Order of two Bloch levels at k = (0, 1/2) in an oblique lattice with plane group p2

A particle in the infinite continuum has H = −∇² + V, with

V = −0.6 C₁ + 0.3 C₂ + 0.4 C₃
C₁ = cos x
C₂ = cos y
C₃ = cos(x + y)

The coordinates are the phases bᵢ·r of the cell's reciprocal basis, so ∇² = ∂x² + 0.5∂x∂y + 1.25∂y², with energies in units of ħ²b₁²/2m. Reciprocal vectors G = (h, j) have integer entries, and |G|² = h² + 0.5hj + 1.25j².

At Bloch vector k = (0, 1/2), sector A is even under (x, y) → (−x, −y). Sector B is odd under (−x, −y). Bound their lowest levels, E_A and E_B, and Δ = E_B − E_A.

Bounds are rounded outwards (lower ones down, upper ones up). Percentages and bounds on Δ come from the printed numbers.

Term by term, V ≥ v = −(0.6×1 + 0.3×1 + 0.4×1) = −1.3.

Sector A has symmetrized waves of kinetic energy 0.3125, 1.0625, 1.5625, …, of which eight are needed.

function | kinetic energy t | mean square
f₁ = cos(y/2) | 0.3125 | 1/2
f₂ = cos(x − y/2) | 1.0625 | 1/2
f₃ = cos(x + y/2) | 1.5625 | 1/2
f₄ = cos(3y/2) | 2.8125 | 1/2
f₅ = cos(x − 3y/2) | 3.0625 | 1/2
f₆ = cos(2x − y/2) | 3.8125 | 1/2
f₇ = cos(x + 3y/2) | 4.5625 | 1/2
f₈ = cos(2x + y/2) | 4.8125 | 1/2

C₁f₁ = (1/2) f₂ + (1/2) f₃
C₂f₁ = (1/2) f₁ + (1/2) f₄
C₃f₁ = (1/2) f₃ + (1/2) f₇
Vf₁ = 0.15 f₁ − 0.3 f₂ − 0.1 f₃ + 0.15 f₄ + 0.2 f₇
C₁f₂ = (1/2) f₁ + (1/2) f₆
C₂f₂ = (1/2) f₃ + (1/2) f₅
C₃f₂ = (1/2) f₄ + (1/2) f₈
Vf₂ = −0.3 f₁ + 0.15 f₃ + 0.2 f₄ + 0.15 f₅ − 0.3 f₆ + 0.2 f₈

So f₁ has energy θ = 0.3125 + 0.15 = 0.4625, and squared couplings (after normalization) w₂ = 0.3² = 0.09, w₃ = 0.1² = 0.01, w₄ = 0.15² = 0.0225 and w₇ = 0.2² = 0.04. Orthogonal to f₁ and f₂, H ≥ t + v ≥ 1.5625 − 1.3 = 0.2625. So E = 0.216 is a lower bound if the Schur complement of H − E on f₁ and f₂ is nonnegative. Each other function lowers that by at most the product of its couplings over t + v − E, which leaves 1/2 × [[a, b], [b, c]], with
a = 0.2465 − 0.01/0.0465 − 0.0225/1.2965 − 0.04/3.0465 ≥ 0.0009
c = 0.8465 − 0.0225/0.0465 − 0.04/1.2965 − 0.0225/1.5465 − 0.09/2.2965 − 0.04/3.2965 ≥ 0.2659
|b| = |−0.3 + 0.015/0.0465 − 0.03/1.2965| ≤ 0.0006
As a > 0 and ac ≥ b², E_A ≥ 0.216. From above, f₁ + u f₂ has energy (0.4625 − 0.6 u + 1.0625 u²)/(1 + u²), and u = 0.41 gives E_A ≤ 0.339.

Sector B starts at t = 0.3125, 1.0625, 1.5625, …, of which seven are needed.

function | t | mean square
g₁ = sin(y/2) | 0.3125 | 1/2
g₂ = sin(x − y/2) | 1.0625 | 1/2
g₃ = sin(x + y/2) | 1.5625 | 1/2
g₄ = sin(3y/2) | 2.8125 | 1/2
g₅ = sin(x + 3y/2) | 4.5625 | 1/2
g₆ = sin(2x + y/2) | 4.8125 | 1/2
g₇ = sin(2x + 3y/2) | 8.3125 | 1/2

C₁g₁ = −(1/2) g₂ + (1/2) g₃
C₂g₁ = −(1/2) g₁ + (1/2) g₄
C₃g₁ = −(1/2) g₃ + (1/2) g₅
Vg₁ = −0.15 g₁ + 0.3 g₂ − 0.5 g₃ + 0.15 g₄ + 0.2 g₅
C₁g₃ = (1/2) g₁ + (1/2) g₆
C₂g₃ = (1/2) g₂ + (1/2) g₅
C₃g₃ = −(1/2) g₁ + (1/2) g₇
Vg₃ = −0.5 g₁ + 0.15 g₂ + 0.15 g₅ − 0.3 g₆ + 0.2 g₇

Here θ = 0.3125 − 0.15 = 0.1625, and w₂ = 0.3² = 0.09, w₃ = 0.5² = 0.25, w₄ = 0.15² = 0.0225 and w₅ = 0.2² = 0.04. Keeping g₁ and g₃, with E = −0.481 below 1.0625 − 1.3:
a = 0.6435 − 0.09/0.2435 − 0.0225/1.9935 − 0.04/3.7435 ≥ 0.2519
c = 2.0435 − 0.0225/0.2435 − 0.0225/3.7435 − 0.09/3.9935 − 0.04/7.4935 ≥ 1.9172
|b| = |−0.5 − 0.045/0.2435 − 0.03/3.7435| ≤ 0.6929
As a > 0 and ac ≥ b², E_B ≥ −0.481. From above, g₁ + u g₃ has energy (0.1625 − u + 1.5625 u²)/(1 + u²), and u = 0.32 gives E_B ≤ 0.003.

So far −0.82 ≤ Δ ≤ −0.213, which already puts B lower. Now let P project on a sector's n functions of least kinetic energy, listed above or not. Ritz's upper bound ignores the rest. Schur's lower bound keeps the couplings to them, but lowers V to −1.3 among them. Aronszajn's lowers W = V + 1.3 ≥ 0 to WP(PWP)⁻¹PW, and also bounds the second level, which Temple's inequality needs.

sector | n | Ritz (upper) | Schur | Aronszajn | Temple | (upper − best lower)/splitting | time
A | 1 | 0.47 | −0.36 | −0.30 | no bound | 180% | 4 ms
A | 3 | 0.338 | 0.276 | 0.281 | 0.183 | 13% | 4 ms
A | 7 | 0.3008 | 0.2985 | 0.2986 | 0.2899 | 0.52% | 4 ms
A | 17 | 0.299137 | 0.299125 | 0.299125 | 0.298948 | 0.0028% | 4 ms
A | 38 | 0.29912640 | 0.29912639 | 0.29912639 | 0.29912635 | 2.3×10⁻⁶% | 6 ms
B | 1 | 0.17 | −0.52 | −0.39 | no bound | 131% | 3 ms
B | 3 | −0.092 | −0.142 | −0.137 | −0.202 | 11% | 4 ms
B | 7 | −0.1220 | −0.1295 | −0.1289 | −0.1467 | 1.6% | 3 ms
B | 17 | −0.127659 | −0.127679 | −0.127679 | −0.127874 | 0.0047% | 4 ms
B | 38 | −0.12767727 | −0.12767729 | −0.12767729 | −0.12767734 | 4.7×10⁻⁶% | 5 ms

Hence −0.42680369 ≤ Δ ≤ −0.42680366, and B is lower. Among all the levels at this k (uncertified), E_A is band 2 and E_B is band 1.

First-order perturbation theory gives Δ = −0.3. Second order gives 0.4625 − 0.09/0.75 − 0.01/1.25 − 0.0225/2.5 − 0.04/4.25 ≈ 0.316 for A, which is provably too high, by about 4.0% of |Δ|. For B it gives 0.1625 − 0.09/0.75 − 0.25/1.25 − 0.0225/2.5 − 0.04/4.25 ≈ −0.176, which is provably too low, by about 11% of |Δ|.

Against E_A ≈ 0.299126, at n = 7 the Ritz value, 0.300727, is 0.001601 too high and the Schur bound, 0.298521, is 0.000605 too low. The omitted part of the state has mean kinetic energy 5.2 and mean potential −0.1 (uncertified), where the bound assumes −1.3. Giving every omitted function the least of their kinetic energies, 4.8125, makes the Schur bound 0.298169, which multiplies its error by 1.6.